Adsorption–desorption dynamics of a lattice gas with excluded distances

Each site of an infinite chain is empty (0) or holds a particle (1). There may be no pair of particles at distance 2. A configuration's weight has a factor 6 for each particle and 2 for each pair of particles at distance 1. A particle leaves at rate 1, and an empty site fills at the rate new weight/old weight. Bound the generator's gap Δ in equilibrium.

All bounds are rounded outwards (lower ones down, upper ones up). The percentage width comes from the printed bounds, as does the factor after “at least”, which is rounded down.

Minus the generator is H = Σhᵢ, where hᵢ flips site i (the dot), and is a projector times the sum g of its two rates:
context | 0 → 1 | 1 → 0 | g
00·00 | 6 | 1 | 7
00·10 01·00 | 12 | 1 | 13
Elsewhere its value is forced.
The moves connect all fillings of 3 or more sites, so only constants are invariant.

Path coupling gives Δ ≥ κ if a one-site difference between two copies always heals faster, by κ, than it spreads. It spreads to a neighbour at the difference of that neighbour's two flip rates. The worst contexts, one for each net rate:
context | healing rate | spreading rates at offsets −2,−1,1,2 | net
0000·1001 | 13 | 6, 0, 0, 0 | 7
0001·0001 | 13 | 12, 0, 0, 0 | 1
0000·0011 | 7 | 6, 6, 0, 0 | −5
0000·0001 | 7 | 6, 6, 6, 0 | −11
0000·0000 | 7 | 6, 6, 6, 6 | −17
So it fails.

On 2 free sites (in parentheses) between fixed ones, the nonzero blocks of H are
00(00,01,10,11)00: [[12,−6,−6,0], [−1,13,0,−12], [−1,0,13,−12], [0,−1,−1,2]], eigenvalues 0, 10, 13, 17
00(00,10)01 (and 1 more with this spectrum): [[6,−6], [−1,1]], eigenvalues 0, 7
00(00,01)10 (and 3 more with this spectrum): [[12,−12], [−1,1]], eigenvalues 0, 13

On 3 free sites, the nonzero blocks of H are
00(000,001,010,011,100,110)00: [[18,−6,−6,0,−6,0], [−1,13,0,−12,0,0], [−1,0,25,−12,0,−12], [0,−1,−1,2,0,0], [−1,0,0,0,13,−12], [0,0,−1,0,−1,2]], characteristic polynomial x(x − 1)(x − 14)(x − 19)(x² − 39x + 326), eigenvalues 0, 1, (39 − √217)/2, 14, 19, …
00(000,010,100,110)01 (and 1 more with this spectrum): [[12,−6,−6,0], [−1,13,0,−12], [−1,0,13,−12], [0,−1,−1,2]], eigenvalues 0, 10, 13, 17
00(000,001,100)10 (and 1 more with this spectrum): [[18,−12,−6], [−1,1,0], [−1,0,1]], eigenvalues 0, 1, 19
00(000,100)11 (and 2 more with this spectrum): [[6,−6], [−1,1]], eigenvalues 0, 7
01(000,100)01 (and 3 more with this spectrum): [[12,−12], [−1,1]], eigenvalues 0, 13
01(000,001,100)10: [[24,−12,−12], [−1,1,0], [−1,0,1]], eigenvalues 0, 1, 25

The transfer matrix on 00, 01, 10, 11 is [[1,6,0,0], [0,0,1,12], [1,0,0,0], [0,0,1,0]]. From x⁴ − x³ − 6x − 72 = 0 its top eigenvalue is 3.383, with left vector (1, 1.773, 2.383, 6.290) and right (1, 0.3972, 0.2956, 0.08736). Unrounded, these give P(000) = 0.100, P(001) = 0.238, P(010) = 0.052, P(011) = 0.186, P(100) = 0.238, P(110) = 0.186.

Upper bounds. A test function Σₓe^(ikx)uₓ gives Δ ≤ f/S, its Dirichlet form over its variance, per site. Below, [w] is 1 where the string w occurs and 0 elsewhere. For u = [0] at k = π/2, f sums probability × rate × |change|² over one direction of each move that contributes: (1→0) 0.424 × 1 × 1. S is the Fourier sum of the covariances at all distances, and both come from unrounded values. The best few distinct bounds from each length of string, with k the best multiple of π/2 or π/3 for each u:
u | mean | covariance at distance 0, 1, … | k | S | f | Δ ≤
[0] | 0.576 | 0.244, 0.00609, −0.180 | π/2 | 1.57 | 0.424 | 0.271
[00] | 0.338 | 0.224, −0.0144, −0.0847 | π/2 | 1.03 | 0.476 | 0.463
[01] | 0.238 | 0.181, −0.0567, −0.0567 | π/2 | 0.814 | 0.424 | 0.521
[001] | 0.238 | 0.181, −0.0567, −0.0567 | π/2 | 0.814 | 0.424 | 0.521
[011] | 0.186 | 0.151, −0.0345, −0.0345 | π/2 | 0.5986 | 0.3715 | 0.621
[1001] | 0.168 | 0.140, −0.0281, −0.0281, −0.00215 | π/2 | 0.5767 | 0.3355 | 0.582
Optimizing u on 3, 4, 5, 7, 9 sites (2, 3, 6, 15, 40 parameters, 0.05 s) gives Δ ≤ 0.271, 0.270, 0.152, 0.152, 0.152 at k = π/2.

Lower bounds. Let εₘ be the least nonzero level of m consecutive terms with the worst fixed boundary. Terms more than 2 apart commute, so their products are ≥ 0, and ‖h‖ ≤ 13. Squaring the block and adding its translates, as Knabe did, then gives Δ ≥ (mεₘ − 2² × 13)/(m − 2), which no length below makes positive. More flexibly, a semidefinite program makes Σᵢⱼhᵢhⱼ/(m − |i − j|) − γΣhᵢ/m + Y⊗1 − 1⊗Y ≥ 0 on the block, where Y acts on the excited states of m − 1 terms, within each class of strings that they connect. Over all translates Y cancels and only distant products are missing, so H² ≥ γH and Δ ≥ γ.
m | largest matrix | εₘ ≥ | that boundary | unknowns in Y | γ | seconds
3 | 6 | 1 | 00…00 | 12 | fails (≈ −11) | 0.02
4 | 9 | 0.8423 | 00…00 | 43 | fails (≈ −10) | 0.03
5 | 15 | 0.6523 | 00…00 | 130 | fails (≈ −1.4) | 0.05
6 | 25 | 0.6522 | 00…00 | 371 | fails (≈ −1.3) | 0.08
7 | 40 | 0.5398 | 00…00 | 1020 | 0.120 | 0.6
8 | 64 | 0.4917 | 00…00 | 2754 | 0.134 | 4
9 | 104 | 0.4150 | 00…00 | 7344 | 0.137 | 42

What mattered at m = 7. Each version of that inequality is limited by a worst block state (uncertified), whose products at distance 0, 1, … add up to about the best γ, in units of its energy. With Y = 0 it has 21, ≈0, 29, <1, 29, ≈0, 21% of its energy on successive terms, whereas Y forces equal shares.
version | % of its energy in the leading contexts | products by distance | γ
Y = 0 | 00·10: 47, 01·00: 47, 00·00: 6 | 12.653, −0.079, −17.546, 0.057, 1.209, ≈0, ≈0 | none
no products beyond distance 2 | 00·10: 46, 01·00: 46, 00·00: 8 | 12.481, −0.019, −17.067 | none
full | 00·10: 42.4, 01·00: 42.4, 00·00: 15.2 | 12.088, −0.091, −13.655, 0.048, 1.728, 0.001, 0.001 | 0.120

So 0.137 ≤ Δ ≤ 0.152, a width of 9.9% of the upper bound. The level ε₉ exceeds Δ by a factor of at least 2.7.